Ising model on the stuffed kagome lattice, with J₁, J₁′, J₂, Y and h

The infinite stuffed kagome lattice consists of the integer points (x, y), of type A where x and y are both even and B elsewhere, with metric R² = x² + xy + y². Each site has a spin σ = ±1, and H = Σ J σᵢσⱼ + Σ Y σᵢσⱼσₖσₗ − Σ h σᵢ, counting each pair once, with couplings labelled by symmetry class. Y acts on every image of the rhombus (0,0), (1,0), (−1,1), (0,1) (3/2 per site).

class | R² | example | pairs per site
1 | 1 | (0,0) to (1,0), A–B | 3/2
1′ | 1 | (1,0) to (0,1), B–B | 3/2
2 | 3 | (0,0) to (1,1), A–B | 3/2

Bound the ground-state energy per site, E₀, for (J₁, J₁′, J₂, Y, h) = (−4, 4, 2, −1, 1), (−5, 5, −1, −2, 1) and (4, −2, −3, 1, 5).

With spatial averages M = ⟨σ⟩, C = ⟨σᵢσⱼ⟩ and U = ⟨σᵢσⱼσₖσₗ⟩, the energy per site is E = (3/2)J₁C₁ + (3/2)J₁′C₁′ + (3/2)J₂C₂ + (3/2)YU − (1/4)hM_A − (3/4)hM_B. An inequality that holds in every state of a small cluster can be averaged over all the cluster's symmetry images. That makes it a linear constraint on these moments in any configuration, periodic or not. Below, a, b, c, … are the values on a cluster's sites, in order, and brackets give the classes of their pairs. Each step adds a constraint that the last optimum violates, and minimizes E again. The steps were picked from a wider search, with the final certificate known.

For (−4, 4, 2, −1, 1), E = −(1/4)M_A − (3/4)M_B − 6C₁ + 6C₁′ + 3C₂ − (3/2)U. Term by term, E ≥ −35/2 at the moments (M_A, M_B, C₁, C₁′, C₂, U) = (1, 1, 1, −1, −1, 1).
On the pair a (1,0), b (0,1) [types BB; in class 1′], L₁ = ⟨(1−a)(1−b)⟩ = 1 − 2M_B + C₁′ ≥ 0. It was −2 at the last optimum; now linear programming gives E ≥ −67/4 at (1, 0, 1, −1, −1, 1).
On (0,0), (1,1) [types AB; in class 2], L₂ = ⟨(1−a)(1−b)⟩ = 1 − M_A − M_B + C₂ ≥ 0. It was −1; now E ≥ −33/2 at (0, 0, 1, −1, −1, 1).
On the equilateral triangle a (0,0), b (1,0), c (0,1) [types ABB; ab, ac in class 1; bc in 1′], ⟨(b+c−a)²⟩ = 3 − 4C₁ + 2C₁′ ≥ 1, as the sum is odd, so L₃ = 1 − 2C₁ + C₁′ ≥ 0. It was −2; now E ≥ −21/2 at (0, 0, 0, −1, −1, 1).
On (0,0), (1,0), (1,1) [types ABB; ab in 1; bc in 1′; ac in 2], (a+b+c)² ≥ 1 gives L₄ = 1 + C₁ + C₁′ + C₂ ≥ 0. It was −1; now E ≥ −26/3 at (−1/3, 1/3, 1/3, −1/3, −1, 1).
On the rhombus a (0,0), b (1,0), c (−1,1), d (0,1) [types ABBB], add these lines, whose means follow the arrows:
  −(ab + ac) → −2C₁
  bd + cd → 2C₁′
  −2abcd → −2U
Over 2⁴ states the least sum is −2, so L₅ = 1 − C₁ + C₁′ − U ≥ 0. It was −2/3; now E ≥ −23/3 at (−1/3, 1/3, 1/3, −1/3, −1, 1/3).
The certificate is E + 23/3 = (1/4)L₁ + (1/4)L₂ + (35/12)L₃ + (4/3)L₄ + (3/2)L₅ + (17/12)(1 + C₂), in which no term is negative. From above, a search of periodic cells suggests σ = −1 only at (0,0), (0,1), (3,1), (0,2), (1,2), with periods (2,2), (−2,4) (12-site √3×√3 cell). Per cell 6 of 18, 12 of 18 and 18 of 18 pairs are antiparallel, which matches the optimum, so E₀ = −23/3.
Relative to the ordering energy (a uniformly random configuration’s energy minus this one’s), 23/3, the gap went 128%, 118%, 115%, 37%, 13%, 0, and dropping one constraint reopens it to 4.3% (L₁), 4.3% (L₂), 76% (L₃), 17% (L₄) or 13% (L₅). For general couplings the multipliers are h/4 on L₁, h/4 on L₂, (6J₁′ + 12Y − 6J₁ − h)/12 on L₃, (3J₁ + 6J₁′ + 3Y − h)/6 on L₄, −3Y/2 on L₅ and (18J₂ − 6J₁ − 12J₁′ − 6Y − h)/12 on (1 + C₂). Varying h alone, the proof holds for 0 ≤ h ≤ 9.

For (−5, 5, −1, −2, 1), E = −(1/4)M_A − (3/4)M_B − (15/2)C₁ + (15/2)C₁′ − (3/2)C₂ − 3U. With L₁ to L₅, E ≥ −37/4 at (1, 0, 0, −1, 1, 0).
On the sites of L₂, L₆ = ⟨(1−a)(1+b)⟩ = 1 − M_A + M_B − C₂ ≥ 0. It was −1; now E ≥ −9 at (0, 0, 0, −1, 1, 0).
On (1,0), (0,1), (1,1) [types BBB; all pairs in class 1′], (a+b+c)² ≥ 1 gives L₇ = 1 + 3C₁′ ≥ 0. It was −2; now E ≥ −47/6 at (1/3, 1/3, 1/3, −1/3, 1, 1/3).
On the sites of L₄, (b+c−a)² ≥ 1 gives L₈ = 1 − C₁ + C₁′ − C₂ ≥ 0. It was −2/3; now E ≥ −7 at (1, 1/3, 1/3, −1/3, 1/3, 1/3).
The certificate is E + 7 = (1/2)L₁ + (13/8)L₃ + 3L₅ + (1/4)L₆ + (3/8)L₇ + (5/4)L₈. Take σ = −1 only at (0,1), (3,1), (1,2), with periods (2,2), (−2,4) (12-site √3×√3 cell). Per cell 6 of 18, 12 of 18 and 6 of 18 pairs are antiparallel, which matches the optimum, so E₀ = −7.
Relative to the ordering energy, 7, the gap went 32%, 29%, 12%, 0, and dropping one constraint reopens it to 4.8% (L₁), 26% (L₃), 29% (L₅), 11% (L₇) or 12% (L₈). Dropping just L₆ costs nothing. As M_B = 1/3 − (1/2)L₁ + (1/6)L₇, any configuration within ε of E₀ has 1/3 − ε ≤ M_B ≤ 1/3 + (4/9)ε.

For (4, −2, −3, 1, 5), E = −(5/4)M_A − (15/4)M_B + 6C₁ − 3C₁′ − (9/2)C₂ + (3/2)U. With L₁ to L₈, E ≥ −20 at (1, 1, −1, 1, 1, −1).
On (0,0), (1,0) [types AB; in class 1], L₉ = ⟨(1−a)(1−b)⟩ = 1 − M_A − M_B + C₁ ≥ 0. It was −2; now E ≥ −35/2 at (−1, 1, −1, 1, 1, −1).
On the sites of L₂, L₁₀ = ⟨(1+a)(1−b)⟩ = 1 + M_A − M_B − C₂ ≥ 0. It was −2; now E ≥ −15 at (0, 0, −1, 1, 1, −1).
On the sites of L₄, (a+b−c)² ≥ 1 gives L₁₁ = 1 + C₁ − C₁′ − C₂ ≥ 0. It was −2; now E ≥ −53/6 at (−1/3, 1/3, −1, −1/3, 1/3, −1).
On the sites of L₃, (a+b+c)² ≥ 1 gives L₁₂ = 1 + 2C₁ + C₁′ ≥ 0. It was −4/3; now E ≥ −26/3 at (1/3, 1/3, −1/3, −1/3, 1, −1).
On the sites of L₅, add:
  ab + ac → 2C₁
  bd + cd → 2C₁′
  2abcd → 2U
Over 2⁴ states the least sum is −2, so L₁₃ = 1 + C₁ + C₁′ + U ≥ 0. It was −2/3; now E ≥ −17/2 at (1/2, 1/2, 0, 0, 1, −1).
The certificate is E + 17/2 = (5/2)L₉ + (5/4)L₁₀ + (13/4)L₁₁ + (1/4)L₁₃ + (5/4)(1 + U). Take σ = −1 on type A and σ = +1 on type B. Per cell 6 of 6, 0 of 6 and 6 of 6 pairs are antiparallel, and the moments are (−1, 1, −1, 1, −1, −1), so E₀ = −17/2.
Relative to the ordering energy, 17/2, the gap went 135%, 106%, 76%, 3.9%, 2.0%, 0, and dropping one constraint reopens it to 12% (L₉), 76% (L₁₁) or 2.0% (L₁₃). Dropping just L₁₀ costs nothing.

The searches whose results were kept took 0.7 s.